Handy–Bessis bounds for the potential −2/r inside a hard wall at r = 6 (two dimensions, ℓ = 1)

A particle in two dimensions has H = ½p² + V(r) inside a hard wall at r = 6, with V = −2/r and ħ = m = 1. Its angular momentum is ℓ = 1. Bound the lowest level of this sector, E₀.

Bounds, including derived ones, are rounded outwards (lower ones down, upper ones up). Widths and widening factors come from the printed numbers.

The reduced radial function u obeys −0.5u″ + Uu = Eu, with U = 0.375r⁻² − 2r⁻¹, and vanishes at the origin like r^(3/2). The lowest state has no node, so μₜ = ∫rᵗ Gu dr, with G = r^(3/2), are the moments of a positive measure. For a test function Gh, (H − E)Gh = GR with
  R = −0.5h″ − 1.5r⁻¹h′ + (−2r⁻¹ − E)h.
At E = E₀, ∫GRu dr = −σh(6), where σ = 0.5r^(3/2) |u′| at r = 6. Taking h = rᵗ gives
  −Eμₜ − 2μₜ₋₁ − 0.5t(t + 2)μₜ₋₂ + σ·6ᵗ = 0
With μ₀ = 1, in terms of E and μ₁,
  σ = (8 − 3E + 4Eμ₁)/21
  μ₋₁ = (4 − 12E + 2Eμ₁)/21

Their Hankel matrix must be positive, also when weighted by 6r⁻¹ − 1. Where that fails, some h has R > 0 and is not negative at a wall, which the integral above forbids at E₀. At E = −1.05,
  h = r⁶ − 24r⁵ + 230r⁴ − 1150r³ + 3270r² − 5210r + 3875
  h′ = 6r⁵ − 120r⁴ + 920r³ − 3450r² + 6540r − 5210
  h″ = 30r⁴ − 480r³ + 2760r² − 6900r + 6540
  R = 1.05r⁶ − 27.2r⁵ + 265.5r⁴ − 1247.5r³ + 2973.5r² − 3385.5r + 1408.75 + 65r⁻¹
R is positive for 0 < r < 6, with minimum 2.0 at r ≈ 1.41. As h > 0 too, the local energy E + R/h exceeds E, and E₀ > −1.05 (Barta).
At E = −0.898,
  h = r⁸ − 32r⁷ + 447r⁶ − 3610r⁵ + 18800r⁴ − 66290r³ + 158830r² − 241760r + 181040
  h′ = 8r⁷ − 224r⁶ + 2682r⁵ − 18050r⁴ + 75200r³ − 198870r² + 317660r − 241760
  h″ = 56r⁶ − 1344r⁵ + 13410r⁴ − 72200r³ + 225600r² − 397740r + 317660
  R = 0.898r⁸ − 30.736r⁷ + 425.406r⁶ − 3127.78r⁵ + 13374.4r⁴ − 33953.42r³ + 49609.34r² − 37585.48r + 10773.92 + 560r⁻¹
R is positive for 0 < r < 6, with minimum 9.2 at r ≈ 2.82. Also h > 0, so E₀ > −0.898.
At E = −0.6,
  h = −r⁴ + 20r³ − 150r² + 500r − 620
  h′ = −4r³ + 60r² − 300r + 500
  h″ = −12r² + 120r − 300
  R = −0.6r⁴ + 14r³ − 118r² + 450r − 772 + 490r⁻¹
R is positive for 0 < r < 6, with minimum 0.99 at r ≈ 4.97. Here h(6) = 4, and h changes sign at r ≈ 3.50. Kept only where h < 0, so that hR < 0, the test function is a trial state of energy below E, so E₀ < −0.6.
At E = −0.885,
  h = −r⁸ + 32r⁷ − 453r⁶ + 3750r⁵ − 20190r⁴ + 73910r³ − 183530r² + 287474r − 219232
  h′ = −8r⁷ + 224r⁶ − 2718r⁵ + 18750r⁴ − 80760r³ + 221730r² − 367060r + 287474
  h″ = −56r⁶ + 1344r⁵ − 13590r⁴ + 75000r³ − 242280r² + 443460r − 367060
  R = −0.885r⁸ + 30.32r⁷ − 424.905r⁶ + 3216.75r⁵ − 14496.15r⁴ + 40165.35r³ − 67964.05r² + 67149.49r − 34848.32 + 7253r⁻¹
R is positive for 0 < r < 6, with minimum 0.56 at r ≈ 3.71. Here h(6) = 20, and h changes sign at r ≈ 5.32, so E₀ < −0.885.
The table has the best bounds found as more moments are used, each with an exactly checked h. Diagonalization guides the search for E. The interval's width is relative to the first excitation energy in this sector, E₁ − E₀ ≈ 0.651.

moments up to | matrix size | E₀ | width | seconds
r² | 2 | [−4.45, −0.37] | 6.3 | 0.05
r⁴ | 3 | [−1.67, −0.70] | 1.5 | 0.05
r⁶ | 4 | [−1.01, −0.855] | 0.24 | 0.05
r⁸ | 5 | [−0.896, −0.8858] | 0.016 | 0.06
r¹⁰ | 6 | [−0.88895, −0.88852] | 6.6×10⁻⁴ | 0.06
r¹² | 7 | [−0.888680, −0.8886668] | 2.0×10⁻⁵ | 0.08
r¹⁴ | 8 | [−0.88867183, −0.88867152] | 4.8×10⁻⁷ | 0.09
r¹⁶ | 9 | [−0.888671647, −0.888671641] | 9.2×10⁻⁹ | 0.1

With moments up to r⁸: leaving out the matrix weighted by 6r⁻¹ − 1 widens the interval to [−0.938, −0.26], by a factor of 66.

Let E* be the lowest level for ℓ = 2. With test functions r^(5/2) h, and now μₜ = ∫rᵗ r^(5/2) u dr and σ = 0.5r^(5/2) |u′| at r = 6,
  R = −0.5h″ − 2.5r⁻¹h′ + (−2r⁻¹ − E)h
  −Eμₜ − 2μₜ₋₁ − 0.5t(t + 4)μₜ₋₂ + σ·6ᵗ = 0
  σ = (8 − 5E + 4Eμ₁)/19
  μ₋₁ = (4 − 12E + 2Eμ₁)/19
At E = −0.29,
  h = r⁶ − 30r⁵ + 388r⁴ − 2830r³ + 12597r² − 33270r + 41186
  h′ = 6r⁵ − 150r⁴ + 1552r³ − 8490r² + 25194r − 33270
  h″ = 30r⁴ − 600r³ + 4656r² − 16980r + 25194
  R = 0.29r⁶ − 10.7r⁵ + 142.52r⁴ − 921.7r³ + 3105.13r² − 5127.3r + 2901.94 + 803r⁻¹
R is positive for 0 < r < 6, with minimum 1.3 at r ≈ 2.70. Also h > 0, so E* > −0.29.
At E = −0.25,
  h = −r⁴ + 23r³ − 207r² + 873r − 1457
  h′ = −4r³ + 69r² − 414r + 873
  h″ = −12r² + 138r − 414
  R = −0.25r⁴ + 7.75r³ − 81.75r² + 390.75r − 868.25 + 731.5r⁻¹
R is positive for 0 < r < 6, with minimum 0.54 at r ≈ 4.96. Here h(6) = 1, and h changes sign at r ≈ 5.90, so E* < −0.25.
Moments up to r¹⁶ put E* in [−0.282318169, −0.282318168], and E* − E₀ in [0.606353472, 0.606353479].